H₆⁵⁺ as a triangle with its edges' midpoints: a lower bound from the local energy, built term by term

An electron moves around these fixed nuclei, with positions (x, y, z) in bohr:
  1: charge 1 at (2.77, 0, 0)
  2: charge 1 at (−1.39, 2.4, 0)
  3: charge 1 at (−1.39, −2.4, 0)
  4: charge 1 at (0.69, 1.2, 0)
  5: charge 1 at (−1.39, 0, 0)
  6: charge 1 at (0.69, −1.2, 0)
E is the ground-state energy. In atomic units, without the constant repulsion between the nuclei, H = −∇²/2 + V, where V is the sum over the nuclei of −(charge)/(distance from the nucleus). Write Δ for ∇².
A variational calculation with many Gaussians gives E ≈ −2.6332 (computed). The task is to prove a lower bound without a basis set.

Terms that are alike share a coefficient, and are written as sums:
  Σ is over all the nuclei
  Σ_A is over nuclei 1, 2 and 3
  Σ_B is over nuclei 4, 5 and 6
  Σ_K is over the pairs (1, 4), (1, 6), (2, 4), (2, 5), (3, 5) and (3, 6), 2.4 apart
  Σ_L is over the pairs (4, 5), (4, 6) and (5, 6), 2.4 apart
  Σ_T is over the triples (1, 4, 6), (2, 4, 5) and (3, 5, 6)
Inside a sum, a, b and d are the electron's distances from the first, second and third nucleus. So |∇a| = 1 and Δa = 2/a, and c = ∇a·∇b is the cosine of the angle between the directions to the two nuclei. Also r² = x² + y² + z².

The local energy of φ = exp(−S) is
  W = Hφ/φ = V + ΔS/2 − |∇S|²/2.
For any state ψ, integration by parts gives ⟨ψ|H − W|ψ⟩ = ∫|∇ψ − ψ∇φ/φ|²/2 ≥ 0, so E ≥ inf W (Barta's inequality). Here S must be finite inside the region. It may have cusps, but no kink across a surface, which would add a delta function to W. W is concave in the coefficients of S, so optimizing them is a convex problem with one constraint for each configuration, and only a few constraints are active. Adding a multiple of f to S changes W at the rate Δf/2 − ∇S·∇f. It can raise the best bound by at most its coefficient times the sum of these rates, weighted by the active constraints' Lagrange multipliers. Limits are for ε → 0⁺. Where W diverges, the constraint is that its leading coefficient is not negative, and the rates are those of that coefficient. The rates use the printed coefficients. Multipliers and optimized values are only computed. The multipliers add up to 1, apart from those where W diverges, and negligible ones are left out. “Proved” means that W ≥ the bound was verified for all configurations by interval arithmetic on boxes, with 1/r as a coordinate far away, and with each pole bounded through its coefficient. Proved bounds are rounded down, and the gaps and their percentages come from the bounds and E as printed.

Start with S = α Σ_A(a) + β Σ_B(a), a product of orbitals on all the nuclei. W's poles at the nuclei must not be negative, so α ≥ 1 and β ≥ 1. But far away all the ∇a are parallel, so |∇S|² tends to at least 36, and the best bound is only −18. S needs each cusp only near its own nucleus.

Each new term comes from a scan of simple ones, with additive constants sized from the variational calculation. Every candidate in turn is added, with all the coefficients roughly optimized, and one is picked by how close its bound comes to the computed E, with a penalty for a long formula. The other candidates shown are sampled afterwards, favouring those that gain, but leaving out any that beat it or nearly tie. Pairs of the candidates shown are tried too, though some may be skipped. A pair is kept only if it looks clearly better than those tried that include the term picked and have no tiny coefficient. The search also tries dropping a term that it added earlier, or changing any additive constant in it. These tries are reported only when they are adopted.

Round 1. About 130 candidates are tried for a term γf, including these:
  f = ln(0.5 Σ_A(exp(−a)) + Σ_B(exp(−a))).
  f = Σ_K(ln(2 + (a − b)²)), Δf = Σ_K(4(a − b)/(a(2 + (a − b)²)) − 4(a − b)/(b(2 + (a − b)²)) + 4(1 − c)/(2 + (a − b)²) + 8(a − b)²(c − 1)/(2 + (a − b)²)²).
  f = Σ_K(ln(5 + (a − b)²)), Δf = Σ_K(4(a − b)/(a(5 + (a − b)²)) − 4(a − b)/(b(5 + (a − b)²)) + 4(1 − c)/(5 + (a − b)²) + 8(a − b)²(c − 1)/(5 + (a − b)²)²).
  f = ln(Σ(1/(10 + a²))), for which, with m for the sum, ∇m = Σ((−2a/(10 + a²)²)∇a), Δm = Σ(8a²/(10 + a²)³ − 6/(10 + a²)²) and Δf = Δm/m − |∇m|²/m².
With all the coefficients optimized again:
  f | best γ | bound
  ln(0.5 Σ_A(exp(−a)) + Σ_B(exp(−a))) | −1.2 | −2.71
  Σ_K(ln(2 + (a − b)²)) | −0.50 | −3.59
  Σ_K(ln(5 + (a − b)²)) | −0.82 | −3.07
  ln(Σ(1/(10 + a²))) | no gain (meaning under about 1% of what is left to gain)
Keep ln(0.5 Σ_A(exp(−a)) + Σ_B(exp(−a))), so that S = α Σ_A(a) + β Σ_B(a) + γ ln(0.5 Σ_A(exp(−a)) + Σ_B(exp(−a))).
With γ = −1.25, β = 0.07 and α = 0.147, E ≥ −2.714 is proved, which leaves a gap of 0.081 to the computed E.
At the optimum, the active constraints are:
  (1) (0, 0, 0.54), 1.5 from nuclei 4, 5 and 6: multiplier 0.75
  (2) (−1.59, 2.75, 0), 0.40 from nucleus 2: multiplier 0.25

Round 2. About 120 candidates are tried for a term δf, including these:
  f = Σ_L(1/(a² + b²)), Δf = Σ_L(−12/(a² + b²)² + 8a²/(a² + b²)³ + 8b²/(a² + b²)³ + 16abc/(a² + b²)³).
  f = Σ_K((a − b)³), Δf = Σ_K(−6a²/b + 30a + 6b²/a − 30b − 12ac + 12bc).
  f = Σ_K(1/(a + b)), Δf = Σ_K(−2/(a(a + b)²) − 2/(b(a + b)²) + 4(1 + c)/(a + b)³).
  f = z²/√(5 + r²), Δf = −7z²/((5 + r²)√(5 + r²)) + 3r²z²/((5 + r²)²√(5 + r²)) + 2/√(5 + r²).
With all the coefficients optimized again:
  f | rates at (1), (2) | weighted sum | best δ | bound
  Σ_L(1/(a² + b²)) | −0.30, 0.15 | −0.19 | −0.022 | −2.710
  Σ_K((a − b)³) | 16, 58 | 27 | 0.0020 | −2.685
  Σ_K(1/(a + b)) | 0.0027, 0.54 | 0.14 | 0.19 | −2.689
  z²/√(5 + r²) | 0.084, 0.26 | 0.13 | 0.019 | −2.711
Keep Σ_K((a − b)³), so that S = α Σ_A(a) + β Σ_B(a) + γ ln(0.5 Σ_A(exp(−a)) + Σ_B(exp(−a))) + δ Σ_K((a − b)³).
With δ = 0.002, γ = −1.29, β = 0.062 and α = 0.158, E ≥ −2.686 is proved, which leaves a gap of 0.053.
At the optimum, the active constraints are:
  (1) (−0.58, 1, 0.68), 1.5 from nuclei 4 and 5: multiplier 0.52
  (2) (−1.97, 0, 0), 0.58 from nucleus 5: multiplier 0.25
  (3) (0, 0, 0.65), 1.5 from nuclei 4, 5 and 6: multiplier 0.23
  (4) (0.69 + ε, 1.2, 0), on nucleus 4: εW → β − 0.781γ − 34.6δ − 1 (to three digits), multiplier 0.18

Round 3. About 120 candidates are tried for a term ηf, including these:
  f = Σ_B(ln(0.5 + a²)), Δf = Σ_B(6/(0.5 + a²) − 4a²/(0.5 + a²)²).
  f = Σ_A(1/(0.5 + a²)), Δf = Σ_A(8a²/(0.5 + a²)³ − 6/(0.5 + a²)²).
  f = ln(0.7 Σ_A(exp(−2a)) + Σ_B(exp(−2a))).
  f = √(0.5 + r²), Δf = 3/√(0.5 + r²) − r²/((0.5 + r²)√(0.5 + r²)).
  f = √(2 + r²), Δf = 3/√(2 + r²) − r²/((2 + r²)√(2 + r²)).
With all the coefficients optimized again:
  f | rates at (1), (2), (3), (4) | weighted sum | best η | bound
  Σ_B(ln(0.5 + a²)) | −0.38, −1.1, 0.48, 0 | −0.36 | −0.0073 | −2.683
  Σ_A(1/(0.5 + a²)) | 0.034, 0.14, 0.068, 0 | 0.068 | 0.059 | −2.681
  ln(0.7 Σ_A(exp(−2a)) + Σ_B(exp(−2a))) | 1.0, −0.22, 0.95, −1.9 | 0.34 | 0.078 | −2.664
  √(0.5 + r²) | 0.019, −0.94, 0.85, 0 | −0.030 | no gain
  √(2 + r²) | 0.094, −0.77, 0.62, 0 | −0.0010 | no gain
Keep ln(0.7 Σ_A(exp(−2a)) + Σ_B(exp(−2a))), so that S = α Σ_A(a) + β Σ_B(a) + γ ln(0.5 Σ_A(exp(−a)) + Σ_B(exp(−a))) + δ Σ_K((a − b)³) + η ln(0.7 Σ_A(exp(−2a)) + Σ_B(exp(−2a))).
With η = 0.08, δ = 0.0025, γ = −1.52, β = 0.055 and α = 0.12, E ≥ −2.665 is proved, which leaves a gap of 0.032.
At the optimum, the active constraints are:
  (1) (−0.97, 0.59, 0.76), 1.0 from nucleus 5: multiplier 0.88
  (2) (−1.87, 0, 0), 0.48 from nucleus 5: multiplier 0.12
  (3) (0.69 + ε, 1.2, 0), on nucleus 4: εW → β − 0.781γ − 34.6δ − 1.95η − 1 (to three digits), multiplier 0.18

Round 4. About 120 candidates are tried for a term ζf, including these:
  f = ln(Σ(1/(3 + a))), for which, with m for the sum, ∇m = Σ((−1/(3 + a)²)∇a), Δm = Σ(2/(3 + a)³ − 2/(a(3 + a)²)) and Δf = Δm/m − |∇m|²/m².
  f = Σ_A(√(5 + a²)), Δf = Σ_A(3/√(5 + a²) − a²/((5 + a²)√(5 + a²))).
  f = ln(5 + r²), Δf = 6/(5 + r²) − 4r²/(5 + r²)².
  f = Σ_T(1/(a + b + d)).
  f = ln(Σ(exp(−0.8a))), for which, with m for the sum, ∇m = Σ((−0.8 exp(−0.8a))∇a), Δm = Σ((0.64 − 1.6/a) exp(−0.8a)) and Δf = Δm/m − |∇m|²/m².
  f = Σ_A(√(0.5 + a²)), Δf = Σ_A(3/√(0.5 + a²) − a²/((0.5 + a²)√(0.5 + a²))).
  f = (x³ − 3xy²)/(2 + r²)², Δf = −36x³/(2 + r²)³ + 108xy²/(2 + r²)³ + 24r²x³/(2 + r²)⁴ − 72r²xy²/(2 + r²)⁴.
The rates are left out, because not all their weighted sums are reliable.
With all the coefficients optimized again:
  f | best ζ | bound
  ln(Σ(1/(3 + a))) | 1.9 | −2.655
  Σ_A(√(5 + a²)) | 0.18 | −2.654
  ln(5 + r²) | −0.26 | −2.659
  Σ_T(1/(a + b + d)) | 0.19 | −2.660
  ln(Σ(exp(−0.8a))) | 0.34 | −2.658
  Σ_A(√(0.5 + a²)) | 0.16 | −2.662
  (x³ − 3xy²)/(2 + r²)² | −0.045 | −2.664
Keep Σ_A(√(5 + a²)), so that S = α Σ_A(a) + β Σ_B(a) + γ ln(0.5 Σ_A(exp(−a)) + Σ_B(exp(−a))) + δ Σ_K((a − b)³) + η ln(0.7 Σ_A(exp(−2a)) + Σ_B(exp(−2a))) + ζ Σ_A(√(5 + a²)).
With ζ = 0.18, η = 0.087, δ = 0.0022, γ = −1.587, β = 0.0056 and α = 0.037, E ≥ −2.656 is proved, which leaves a gap of 0.023.
At the optimum, the active constraints are:
  (1) (−0.9, 0.7, 0.1), 0.86 from nucleus 5: multiplier 0.33
  (2) (−2.3, 0, 0), 0.91 from nucleus 5: multiplier 0.32
  (3) (−0.8, 0, 0.9), 1.1 from nucleus 5: multiplier 0.16
  (4) (0.26, 0.46, 0), 0.86 from nucleus 4: multiplier 0.13
  (5) (−1, 1.6, 0), 0.89 from nucleus 2: multiplier 0.06
  (6) (0.69 + ε, 1.2, 0), on nucleus 4: εW → β − 0.781γ − 34.6δ − 1.95η − 1 (to three digits), multiplier 0.14

Round 5. About 100 candidates are tried for a term κf, including these:
  f = (x³ − 3xy²)/(2 + r²)³, Δf = −54x³/(2 + r²)⁴ + 162xy²/(2 + r²)⁴ + 48r²x³/(2 + r²)⁵ − 144r²xy²/(2 + r²)⁵.
  f = Σ_L(ln(0.5 + ab)), Δf = Σ_L(2a/(b(0.5 + ab)) + 2b/(a(0.5 + ab)) + 2c/(0.5 + ab) − a²/(0.5 + ab)² − b²/(0.5 + ab)² − 2abc/(0.5 + ab)²).
  f = Σ_K(ln(0.5 + (a − b)²)), Δf = Σ_K(4(a − b)/(a(0.5 + (a − b)²)) − 4(a − b)/(b(0.5 + (a − b)²)) + 4(1 − c)/(0.5 + (a − b)²) + 8(a − b)²(c − 1)/(0.5 + (a − b)²)²).
  f = Σ_K(ln(a² + b²)), Δf = Σ_K(12/(a² + b²) − 4a²/(a² + b²)² − 4b²/(a² + b²)² − 8abc/(a² + b²)²).
  f = Σ_L(1/(a² + b²)).
  f = Σ_L((a − b)⁴), Δf = Σ_L(8(a − b)³/a − 8(a − b)³/b + 24(1 − c)(a − b)²).
With all the coefficients optimized again:
  f | rates at (1), (2), (3), (4), (5), (6) | weighted sum | best κ | bound
  (x³ − 3xy²)/(2 + r²)³ | −0.126, 0.0121, 0.0451, 0.125, −0.0717, 0 | −0.019 | no gain
  Σ_L(ln(0.5 + ab)) | 0.65, −3.2, −0.76, 1.7, −0.31, 9.6 | 0.62 | 0.0012 | −2.6540
  Σ_K(ln(0.5 + (a − b)²)) | 2.4, −3.1, 0.065, −3.9, −5.4, −1.5 | −1.2 | −0.00085 | −2.6538
  Σ_K(ln(a² + b²)) | 2.3, −3.0, −0.39, 2.2, 2.1, 0 | 0.15 | no gain
  Σ_L(1/(a² + b²)) | −0.25, 0.24, 0.16, −0.72, 0.075, 0 | −0.069 | no gain
  Σ_L((a − b)⁴) | 25, −57, 25, 28, 3.6, −110 | −18 | −0.00023 | −2.6516
Keep Σ_L((a − b)⁴), so that S = α Σ_A(a) + β Σ_B(a) + γ ln(0.5 Σ_A(exp(−a)) + Σ_B(exp(−a))) + δ Σ_K((a − b)³) + η ln(0.7 Σ_A(exp(−2a)) + Σ_B(exp(−2a))) + ζ Σ_A(√(5 + a²)) + κ Σ_L((a − b)⁴).
With κ = −0.0002, ζ = 0.2, η = 0.08, δ = 0.002, γ = −1.53, β = 0.009 and α = 0.036, E ≥ −2.6519 is proved, which leaves a gap of 0.019.
At the optimum, the active constraints are:
  (1) (−0.92, 0.66, 0.11), 0.82 from nucleus 5: multiplier 0.69
  (2) (−2.2, 0, 0), 0.81 from nucleus 5: multiplier 0.23
  (3) (−1.8, 3.1, 0), 0.81 from nucleus 2: multiplier 0.08
  (4) (0.69 + ε, 1.2, 0), on nucleus 4: εW → β − 0.781γ − 34.6δ − 1.95η − 111κ − 1 (to three digits), multiplier 0.029

Round 6. About 90 candidates are tried for a term νf, including these:
  f = Σ_A(1/(5 + a²)), Δf = Σ_A(8a²/(5 + a²)³ − 6/(5 + a²)²).
  f = Σ_T(ln(a² + b² + d²)).
  f = Σ_K(ln(a² + b²)).
  f = Σ_K(ln(0.5 + ab)), Δf = Σ_K(2a/(b(0.5 + ab)) + 2b/(a(0.5 + ab)) + 2c/(0.5 + ab) − a²/(0.5 + ab)² − b²/(0.5 + ab)² − 2abc/(0.5 + ab)²).
With all the coefficients optimized again:
  f | rates at (1), (2), (3), (4) | weighted sum | best ν | bound
  Σ_A(1/(5 + a²)) | −0.032, 0.045, 0.046, 0 | −0.0081 | −0.23 | −2.6505
  Σ_T(ln(a² + b² + d²)) | 1.3, −1.7, −2.3, 0 | 0.32 | 0.035 | −2.6474
  Σ_K(ln(a² + b²)) | 2.3, −2.8, −4.7, 0 | 0.57 | 0.012 | −2.6490
  Σ_K(ln(0.5 + ab)) | 1.3, −4.1, −5.9, 9.6 | −0.24 | no gain
Keep Σ_T(ln(a² + b² + d²)), so that S = α Σ_A(a) + β Σ_B(a) + γ ln(0.5 Σ_A(exp(−a)) + Σ_B(exp(−a))) + δ Σ_K((a − b)³) + η ln(0.7 Σ_A(exp(−2a)) + Σ_B(exp(−2a))) + ζ Σ_A(√(5 + a²)) + κ Σ_L((a − b)⁴) + ν Σ_T(ln(a² + b² + d²)).
With ν = 0.03, κ = −0.0006, ζ = 0.24, η = 0.04, δ = 0.0022, γ = −1.398, β = −0.0034 and α = 0.018, E ≥ −2.648 is proved, which leaves a gap of 0.015.
At the optimum, the active constraints are:
  (1) (−1.02, 0.73, 0.61), 1.0 from nucleus 5: multiplier 0.6
  (2) (−1.7, 0, 1.3), 1.3 from nucleus 5: multiplier 0.23
  (3) (0.31, 0.54, 0), 0.76 from nucleus 4: multiplier 0.15
  (4) (−1.5, 2.6, 0), 0.23 from nucleus 2: multiplier 0.02
  (5) (0.69 + ε, 1.2, 0), on nucleus 4: εW → β − 0.781γ − 34.6δ − 1.95η − 111κ − 1 (to three digits), multiplier 0.21

Round 7. About 80 candidates are tried for a term τf, including these:
  f = Σ_L((a − b)²/(a + b)²), Δf = Σ_L(4(a − b)/(a(a + b)²) − 4(a − b)/(b(a + b)²) + 4(1 − c)/(a + b)² − 4(a − b)²/(a(a + b)³) − 4(a − b)²/(b(a + b)³) + 12(1 + c)(a − b)²/(a + b)⁴).
  f = ln(Σ(1/(0.5 + a)²)), for which, with m for the sum, ∇m = Σ((−2/(0.5 + a)³)∇a), Δm = Σ(6/(0.5 + a)⁴ − 4/(a(0.5 + a)³)) and Δf = Δm/m − |∇m|²/m².
  f = ln(Σ(exp(−a))), for which, with m for the sum, ∇m = Σ((−exp(−a))∇a), Δm = Σ((1 − 2/a) exp(−a)) and Δf = Δm/m − |∇m|²/m².
  f = ln(2 Σ_A(exp(−0.8a)) + Σ_B(exp(−0.8a))).
  f = ln(Σ(1/(1 + a²))), for which, with m for the sum, ∇m = Σ((−2a/(1 + a²)²)∇a), Δm = Σ(8a²/(1 + a²)³ − 6/(1 + a²)²) and Δf = Δm/m − |∇m|²/m².
  f = Σ_L(ln(2 + (a − b)²)), Δf = Σ_L(4(a − b)/(a(2 + (a − b)²)) − 4(a − b)/(b(2 + (a − b)²)) + 4(1 − c)/(2 + (a − b)²) + 8(a − b)²(c − 1)/(2 + (a − b)²)²).
With all the coefficients optimized again:
  f | rates at (1), (2), (3), (4), (5) | weighted sum | best τ | bound
  Σ_L((a − b)²/(a + b)²) | 0.40, 0.39, 0.54, 0.12, −3.3 | −0.28 | −0.017 | −2.6441
  ln(Σ(1/(0.5 + a)²)) | 0.37, 0.81, −0.13, −4.1, −3.5 | −0.43 | −0.018 | −2.6428
  ln(Σ(exp(−a))) | 0.112, 0.803, −0.366, −1.90, −0.726 | 0.0065 | 0.041 | −2.6472
  ln(2 Σ_A(exp(−0.8a)) + Σ_B(exp(−0.8a))) | 0.0340, 0.610, −0.253, −1.53, −0.410 | 0.0061 | no gain
  ln(Σ(1/(1 + a²))) | 0.12, 0.68, −0.39, −1.2, 0 | 0.15 | 0.042 | −2.6426
  Σ_L(ln(2 + (a − b)²)) | −0.19, 0.042, 1.0, −0.085, −1.2 | −0.21 | −0.0029 | −2.6470
Keep ln(Σ(1/(1 + a²))), so that S = α Σ_A(a) + β Σ_B(a) + γ ln(0.5 Σ_A(exp(−a)) + Σ_B(exp(−a))) + δ Σ_K((a − b)³) + η ln(0.7 Σ_A(exp(−2a)) + Σ_B(exp(−2a))) + ζ Σ_A(√(5 + a²)) + κ Σ_L((a − b)⁴) + ν Σ_T(ln(a² + b² + d²)) + τ ln(Σ(1/(1 + a²))).
With τ = 0.042, ν = 0.05, κ = −0.0005, ζ = 0.24, η = 0.034, δ = 0.0024, γ = −1.4197, β = −0.014 and α = 0.014, E ≥ −2.6432 is proved, which leaves a gap of 0.010.

In all, S = 0.014 Σ_A(a) − 0.014 Σ_B(a) − 1.4197 ln(0.5 Σ_A(exp(−a)) + Σ_B(exp(−a))) + 0.0024 Σ_K((a − b)³) + 0.034 ln(0.7 Σ_A(exp(−2a)) + Σ_B(exp(−2a))) + 0.24 Σ_A(√(5 + a²)) − 0.0005 Σ_L((a − b)⁴) + 0.05 Σ_T(ln(a² + b² + d²)) + 0.042 ln(Σ(1/(1 + a²)))
gives E ≥ −2.6432. The gap is 0.38% of the binding energy, −E.